Concavity between exact solutions for a sextic potential in three dimensions

(a) A particle in three dimensions has H = −∇² + V with V = 9r⁶/4 − 9r⁴ − 6r² (ħ²/2m = 1). E₀ is its lowest energy with angular momentum ℓ = 1. Enclose E₀ using nearby potentials whose lowest states are known in closed form.
(b) As in (a), with V = 9r⁶/4 − 9r⁴ − 9r² and ℓ = 2.
(c) As in (a), with V = 9r⁶/4 − 9r⁴ − 12r² and ℓ = 3.

Bounds, including those on roots, are rounded outwards (lower ones down, upper ones up). Gaps and percentages come from the rounded numbers as printed.

(a) Writing ψ = rYf(r), with Y a spherical harmonic, makes f a radial function in 5 dimensions, with ∇²f = f″ + 4f′/r and weight r⁴.

Let λ be the coefficient of r² in V, here −6. The lowest level E(λ) is a minimum of linear functions, so it is concave. With φ = e^(3r²/2 − 3r⁴/8),
  Hφ = [(λ + 3/2)r² − 15]φ
  H(r²φ) = [(λ + 15/2)r⁴ − 27r² − 10]φ
  H(r⁴φ) = [(λ + 27/2)r⁶ − 39r⁴ − 28r²]φ
At λ = −6N − 3/2, H keeps polynomials of degree N in r², times φ. The N + 1 eigenfunctions so found have at most N nodes, so they are the lowest.

N = 0, λ = −3/2: E = −15.

N = 1, λ = −15/2: the matrix [[−15, −10], [−6, −27]] has the characteristic polynomial E² + 42E + 345, with lowest root −21 − 4√6, between −30.798 and −30.7979.

N = 2, λ = −27/2: the matrix [[−15, −10, 0], [−12, −27, −28], [0, −6, −39]] has the characteristic polynomial E³ + 81E² + 1755E + 8595, with lowest root between −48.4217 and −48.4216.

The chord from N = 0 to 1 lies under the curve, so E₀ ≥ (1/4)(−15) + (3/4)(−30.798) ≥ −26.8485. The chord from N = 2 to 1, continued, lies over it: E₀ ≤ (5/4)(−30.7979) − (1/4)(−48.4217) ≤ −26.3919.

A rough trial state does no better. Take f = φ = r^(27/2) e^(−3r²), so that f′/φ = 27/(2r) − 6r. Averaging over the normalized φ², ⟨rⁿ⁺²⟩/⟨rⁿ⟩ = (n + 32)/12, so ⟨1/r²⟩ = 2/5, ⟨r²⟩ = 8/3, ⟨r⁴⟩ = 68/9 and ⟨r⁶⟩ = 68/3. Then
  kinetic = ⟨36r² − 162 + 729/(4r²)⟩ = 96 − 162 + 729/10 = 69/10
  potential = ⟨9r⁶/4 − 9r⁴ − 6r²⟩ = 51 − 68 − 16 = −33
and E₀ ≤ 69/10 − 33 = −261/10 = −26.1.

So −26.8485 ≤ E₀ ≤ −26.3919, a gap of 3.9% of the height above the bottom of the well (11.6). Numerically (uncertified) E₀ ≈ −26.66249. On the same scale the lower bound misses it by 1.6%, and the upper bounds −26.3919 and −26.1000 by 2.3% and 4.8%.

(b) Writing ψ = r²Yf(r), with Y a spherical harmonic, makes f a radial function in 7 dimensions, with ∇²f = f″ + 6f′/r and weight r⁶.

Let λ be the coefficient of r² in V, here −9. With φ = e^(3r²/2 − 3r⁴/8),
  Hφ = [(λ + 9/2)r² − 21]φ
  H(r²φ) = [(λ + 21/2)r⁴ − 33r² − 14]φ
  H(r⁴φ) = [(λ + 33/2)r⁶ − 45r⁴ − 36r²]φ
At λ = −6N − 9/2, H keeps polynomials of degree N in r², times φ.

N = 0, λ = −9/2: E = −21.

N = 1, λ = −21/2: the matrix [[−21, −14], [−6, −33]] has the characteristic polynomial E² + 54E + 609, with lowest root −27 − 2√30, between −37.9545 and −37.9544.

N = 2, λ = −33/2: the matrix [[−21, −14, 0], [−12, −33, −36], [0, −6, −45]] has the characteristic polynomial E³ + 99E² + 2739E + 19089, with lowest root between −56.5055 and −56.5054.

The chord from N = 0 to 1 lies under the curve, so E₀ ≥ (1/4)(−21) + (3/4)(−37.9545) ≥ −33.7159. The chord from N = 2 to 1, continued, lies over it: E₀ ≤ (5/4)(−37.9544) − (1/4)(−56.5055) ≤ −33.3166.

A rough trial state does no better. Take f = φ = r^(27/2) e^(−3r²), so that f′/φ = 27/(2r) − 6r. Averaging over the normalized φ², ⟨rⁿ⁺²⟩/⟨rⁿ⟩ = (n + 34)/12, so ⟨1/r²⟩ = 3/8, ⟨r²⟩ = 17/6, ⟨r⁴⟩ = 17/2 and ⟨r⁶⟩ = 323/12. Then
  kinetic = ⟨36r² − 162 + 729/(4r²)⟩ = 102 − 162 + 2187/32 = 267/32
  potential = ⟨9r⁶/4 − 9r⁴ − 9r²⟩ = 969/16 − 153/2 − 51/2 = −663/16
and E₀ ≤ 267/32 − 663/16 = −1059/32 < −33.0937.

So −33.7159 ≤ E₀ ≤ −33.3166, a gap of 2.9% of the height above the bottom of the well (13.8). Numerically (uncertified) E₀ ≈ −33.55679. On the same scale the lower bound misses it by 1.2%, and the upper bounds −33.3166 and −33.0937 by 1.7% and 3.4%.

(c) Writing ψ = r³Yf(r), with Y a spherical harmonic, makes f a radial function in 9 dimensions, with ∇²f = f″ + 8f′/r and weight r⁸.

Let λ be the coefficient of r² in V, here −12. With φ = e^(3r²/2 − 3r⁴/8),
  Hφ = [(λ + 15/2)r² − 27]φ
  H(r²φ) = [(λ + 27/2)r⁴ − 39r² − 18]φ
  H(r⁴φ) = [(λ + 39/2)r⁶ − 51r⁴ − 44r²]φ
At λ = −6N − 15/2, H keeps polynomials of degree N in r², times φ.

N = 0, λ = −15/2: E = −27.

N = 1, λ = −27/2: the matrix [[−27, −18], [−6, −39]] has the characteristic polynomial (E + 21)(E + 45), with lowest root −45.

N = 2, λ = −39/2: the matrix [[−27, −18, 0], [−12, −39, −44], [0, −6, −51]] has the characteristic polynomial E³ + 117E² + 3939E + 35559, with lowest root between −64.4294 and −64.4293.

The chord from N = 0 to 1 lies under the curve, so E₀ ≥ (1/4)(−27) + (3/4)(−45) ≥ −40.5. The chord from N = 2 to 1, continued, lies over it: E₀ ≤ (5/4)(−45) − (1/4)(−64.4294) ≤ −40.1426.

A rough trial state does no better. Take f = φ = r^(29/2) e^(−3r²), so that f′/φ = 29/(2r) − 6r. Averaging over the normalized φ², ⟨rⁿ⁺²⟩/⟨rⁿ⟩ = (n + 38)/12, so ⟨1/r²⟩ = 1/3, ⟨r²⟩ = 19/6, ⟨r⁴⟩ = 95/9 and ⟨r⁶⟩ = 665/18. Then
  kinetic = ⟨36r² − 174 + 841/(4r²)⟩ = 114 − 174 + 841/12 = 121/12
  potential = ⟨9r⁶/4 − 9r⁴ − 12r²⟩ = 665/8 − 95 − 38 = −399/8
and E₀ ≤ 121/12 − 399/8 = −955/24 < −39.7916.

So −40.5000 ≤ E₀ ≤ −40.1426, a gap of 2.2% of the height above the bottom of the well (16.5). Numerically (uncertified) E₀ ≈ −40.35955. On the same scale the lower bound misses it by 0.85%, and the upper bounds −40.1426 and −39.7916 by 1.3% and 3.4%.